The order of the low levels of BeH₃⁵⁺ (right-angled pyramid, R = 1.25 bohr)

Two electrons move in the continuum around fixed nuclei: H(1), H(2) and H(3) are each a distance R from Be, in three perpendicular directions, where R = 1.25. In atomic units Ĥ = h₁ + h₂ + 1/r₁₂, with h = −∇²/2 − 4/r_Be − 1/r_H(1) − 1/r_H(2) − 1/r_H(3). Energies omit the nuclear repulsion, 3·4/1.25 + 3·1/1.768 ≈ 11.297. The point group is C3v, with Be at (0, 0, −0.31), H(1) at (1.02, 0, 0.41), H(2) at (−0.51, 0.88, 0.41) and H(3) at (−0.51, −0.88, 0.41). Levels are numbered 1¹A₁, 2¹A₁, … in each sector. How much of their order can be proved?

Bounds are rounded outwards (lower ones down, upper ones up). Gaps come from the printed numbers.

The states of h below −1.12 are counted by the eigenvalues above 1 of its Birman–Schwinger kernel. Expanding that in 2024 Sturmians, with a bound on the rest, shows that eigenvalue number 31 is at most 0.957, so there are only 30: 11×a₁ + 9×e + a₂. Gaussian orbitals |i⟩ approximate those, and 3×e + 4×a₁ more allow for correlation. Bounds on their residuals prove h ≥ Σ eᵢ|i⟩⟨i| − 1.12(1 − P), where P projects on all 40. These are the main ones used below, with their radius about the centre of charge, their mean inverse distance from each kind of centre (which shows where they sit) and their e:

orbital | √⟨r²⟩ | ⟨1/r_Be⟩ | ⟨1/r_H(1)⟩ | e
1a₁ | 0.522 | 3.99 | 0.81 | −10.412
2a₁ | 1.10 | 1.18 | 0.97 | −4.735
1e | 1.16 | 1.08 | 0.89 | −4.399
3a₁ | 1.45 | 1.13 | 0.60 | −3.691
2e | 1.7 | 0.76 | 0.74 | −2.724
4a₁ | 1.9 | 0.67 | 0.62 | −2.514
3e | 1.8 | 0.66 | 0.62 | −2.483
5a₁ | 2.2 | 0.67 | 0.55 | −2.311
4e | 2.4 | 0.59 | 0.49 | −2.174
6a₁ | 2.8 | 0.57 | 0.39 | −1.927

Without repulsion a configuration has its bare energy, the sum of its e. A state with an electron outside P is only known to lie above −10.412 − 1.12 = −11.532, a ceiling on every bound from these orbitals. Bazley's projection restores part of the repulsion: by Cauchy–Schwarz, 1/r₁₂ is at least the operator that is (Q r₁₂ Q)⁻¹ on a set Q of configurations and 0 elsewhere, so that replacement lowers every level. Here Q holds all 1600 products, and the true Ĥ in the same space gives upper bounds (42 s). Each gap is relative to the level's distance below the one-electron ion at −10.411.

level | leading configuration (uncertified) | its bare energy | lower | upper | gap
1¹A₁ | (1a₁)² 98% | −10.412 − 10.412 = −20.824 | −18.688 | −18.472 | 2.7%
1³A₁ | 1a₁ 2a₁ 98% | −10.412 − 4.735 = −15.147 | −14.266 | −14.250 | 0.42%
2¹A₁ | 1a₁ 2a₁ 96% | −10.412 − 4.735 = −15.147 | −14.122 | −14.059 | 1.7%
1³E | 1a₁ 1e 98% | −10.412 − 4.399 = −14.811 | −13.900 | −13.881 | 0.55%
1¹E | 1a₁ 1e 96% | −10.412 − 4.399 = −14.811 | −13.816 | −13.778 | 1.1%
2³A₁ | 1a₁ 3a₁ 97% | −10.412 − 3.691 = −14.103 | −13.247 | −13.229 | 0.64%
3¹A₁ | 1a₁ 3a₁ 93% | −10.412 − 3.691 = −14.103 | −13.147 | −13.094 | 2.0%
2³E | 1a₁ 2e 95% | −10.412 − 2.724 = −13.136 | −12.463 | −12.438 | 1.2%
2¹E | 1a₁ 2e 89% | −10.412 − 2.724 = −13.136 | −12.446 | −12.414 | 1.6%
3³A₁ | 1a₁ 4a₁ 92% | −10.412 − 2.514 = −12.926 | −12.342 | −12.323 | 0.99%
4¹A₁ | 1a₁ 4a₁ 93% | −10.412 − 2.514 = −12.926 | −12.317 | −12.288 | 1.5%
3³E | 1a₁ 3e 95% | −10.412 − 2.483 = −12.895 | −12.296 | −12.279 | 0.91%
3¹E | 1a₁ 3e 91% | −10.412 − 2.483 = −12.895 | −12.287 | −12.265 | 1.2%
4³A₁ | 1a₁ 5a₁ 92% | −10.412 − 2.311 = −12.723 | −12.183 | −12.167 | 0.91%
5¹A₁ | 1a₁ 5a₁ 91% | −10.412 − 2.311 = −12.723 | −12.155 | −12.119 | 2.1%
4³E | 1a₁ 4e 94% | −10.412 − 2.174 = −12.586 | −12.077 | −12.060 | 1.0%
4¹E | 1a₁ 4e 89% | −10.412 − 2.174 = −12.586 | −12.054 | −12.025 | 1.8%
5³A₁ | 1a₁ 6a₁ 91% | −10.412 − 1.927 = −12.339 | −11.871 | −11.854 | 1.2%

The same calculation puts every other level at −11.840 or above, so exactly 5·1 + 4·2 + 5·3 + 4·6 = 52 states lie lower, counting each level's spin and spatial degeneracy. The proved order is 1¹A₁ < 1³A₁ < 2¹A₁ < 1³E < 1¹E < 2³A₁ < 3¹A₁ < {2³E, 2¹E} < 3³A₁ < {4¹A₁, 3³E, 3¹E} < 4³A₁ < 5¹A₁ < 4³E < 4¹E < 5³A₁, with chains of overlapping enclosures in braces. Within braces, 4¹A₁ lies below 3¹E.

Separate Temple–Lehmann bounds with correlated Gaussians narrow 1¹A₁ to [−18.4853326, −18.4853203], 1³A₁ to [−14.253625, −14.253151] and 1³E to [−13.884548, −13.884039].

Where one configuration makes up at least half of both a triplet and a singlet of the same symmetry, the best of these enclosures test Hund's rule. The means are those of the pure configuration in each spin:

configuration | levels | ⟨r₁₂⟩ | ⟨1/r₁₂⟩ | singlet − triplet | lower level
1a₁ 2a₁ | 1³A₁, 2¹A₁ | 1.25, 1.19 | 0.930, 1.16 | [0.131151, 0.194625] | triplet
1a₁ 1e | 1³E, 1¹E | 1.22, 1.14 | 0.970, 1.13 | [0.068039, 0.106548] | triplet
1a₁ 3a₁ | 2³A₁, 3¹A₁ | 1.30, 1.25 | 0.912, 1.10 | [0.082, 0.153] | triplet
1a₁ 2e | 2³E, 2¹E | 1.63, 1.62 | 0.729, 0.773 | [−0.008, 0.049] | undecided
1a₁ 4a₁ | 3³A₁, 4¹A₁ | 1.91, 1.90 | 0.637, 0.678 | [0.006, 0.054] | triplet
1a₁ 3e | 3³E, 3¹E | 1.81, 1.81 | 0.644, 0.661 | [−0.008, 0.031] | undecided
1a₁ 5a₁ | 4³A₁, 5¹A₁ | 2.15, 2.14 | 0.579, 0.642 | [0.012, 0.064] | triplet
1a₁ 4e | 4³E, 4¹E | 2.27, 2.26 | 0.551, 0.596 | [0.006, 0.052] | triplet